Two electrons in an oblate quantum dot

Two electrons in a trap with frequencies 1, 1 and 2 have the relative Hamiltonian H = p² + ¼[x² + y² + 4z²] + λ/r on ℝ³, in oscillator units, with λ = 14. E₁ ≤ E₂ ≤ … are its singlet levels that are odd in z, with angular momentum 1 about that axis.

Bounds, including ρ, are rounded outwards (lower ones down, upper ones up). Gaps come from the printed numbers.

At λ = 0, the levels 2(i + ½) + (j + 1), with i odd and j = 1, 3, …, begin with 5 at (1, 1), 7 at (1, 3), 9 at (1, 5), 9 at (3, 1), 11 at (1, 7), 11 at (3, 3), 13 at (1, 9), 13 at (3, 5), 13 at (5, 1) and 15 at (1, 11). The tangent 14/r ≥ 21/3.27 − 7r²/3.27³ takes 0.8008 off each squared trap frequency, leaving modes 1.7886 and 0.4463. So E₁ ≥ 9.997 from 6.4220 + 1.5 × 1.7886 + 2 × 0.4463 and E₂ ≥ 10.890 from 6.4220 + 1.5 × 1.7886 + 4 × 0.4463.

Trial functions are rᵏ Y(l, m = 1) exp(−0.35r²), with θ the angle from the z axis and |l| ≤ k ≤ D. H sends rᵏ to [l(l + 1) − k(k + 1)]rᵏ⁻² + λrᵏ⁻¹ + (1.4k + 2.1)rᵏ + (−0.24 + 0.75 cos²θ)rᵏ⁺², and between l = 2, 4 and 6, cos²θ has diagonal 3/7, 37/77, 27/55 and couplings √(8/147) and √(280/4719).

Levels rise with λ, and if Eₙ₊₁ ≥ ρ, a state with mean η < ρ and variance σ² proves Eₙ ≥ η − σ²/(ρ − η). So start from E₁₀ ≥ 15, and raise λ while the Ritz value of E₉ (D = 28) stays under that.
λ | Ritz values just below η | η − σ²/(ρ − η) | from here on
5.25 | 12.65, 12.90, 14.51, 14.72 | 14.9522 − (1.2×10⁻⁷)/(15 − 14.9522) | E₉ ≥ 14.952
5.75 | 11.29, 12.80, 13.08, 14.65 | 14.8786 − (5.4×10⁻⁷)/(14.952 − 14.8786) | E₈ ≥ 14.878
6.25 | 11.16, 11.48, 12.95, 13.25 | 14.7932 − (2.7×10⁻⁷)/(14.878 − 14.7932) | E₇ ≥ 14.793
10.75 | 11.00, 12.63, 13.06, 14.31 | 14.7534 − (8.0×10⁻⁸)/(14.793 − 14.7534) | E₆ ≥ 14.753
12 | 9.80, 11.42, 13.02, 13.47 | 14.6733 − (6.5×10⁻⁸)/(14.753 − 14.6733) | E₅ ≥ 14.673
14 | 10.46, 12.07, 13.65 | 14.1110 − (3.4×10⁻⁹)/(14.673 − 14.1110) | E₄ ≥ 14.11

At λ = 14, take ρ = 14.11. On the lowest three Ritz vectors, each negative eigenvalue μ of H − ρ against (H − ρ)² gives one of Lehmann's lower bounds ρ + 1/μ, from E₃ down. E₁'s gap is relative to its Coulomb shift 5.46.
D | functions | E₃ | E₂ | E₁ | σ² for E₁ | gap | time
4 | 4 | [10.84, 15.13] | [−57.76, 14.05] | ≤ 10.912 | 1.3 | – | 7 ms
6 | 9 | [11.57, 14.30] | [10.29, 12.70] | ≤ 10.557 | 0.45 | – | 9 ms
8 | 16 | [12.06, 13.98] | [10.45, 12.24] | [7.89, 10.48] | 0.11 | 47% | 20 ms
12 | 36 | [13.09, 13.68] | [12.040, 12.077] | [10.45778, 10.45847] | 0.0021 | 0.013% | 20 ms
16 | 64 | [13.626, 13.648] | [12.07130, 12.07168] | [10.4582898, 10.4582944] | 1.6×10⁻⁵ | 8.4×10⁻⁵% | 40 ms
24 | 144 | [13.6464501, 13.6464522] | [12.071624388, 12.071624403] | [10.458293412, 10.458293413] | 2.7×10⁻¹⁰ | 1.8×10⁻⁸% | 90 ms
For E₁ alone, ρ = 10.890 would have served too. E₁'s trial state has weights 0.6147, 0.3106, 0.0650, 0.0087, 0.0009 in l = 2, 4, 6, 8, 10, and under 0.0001 in each other l.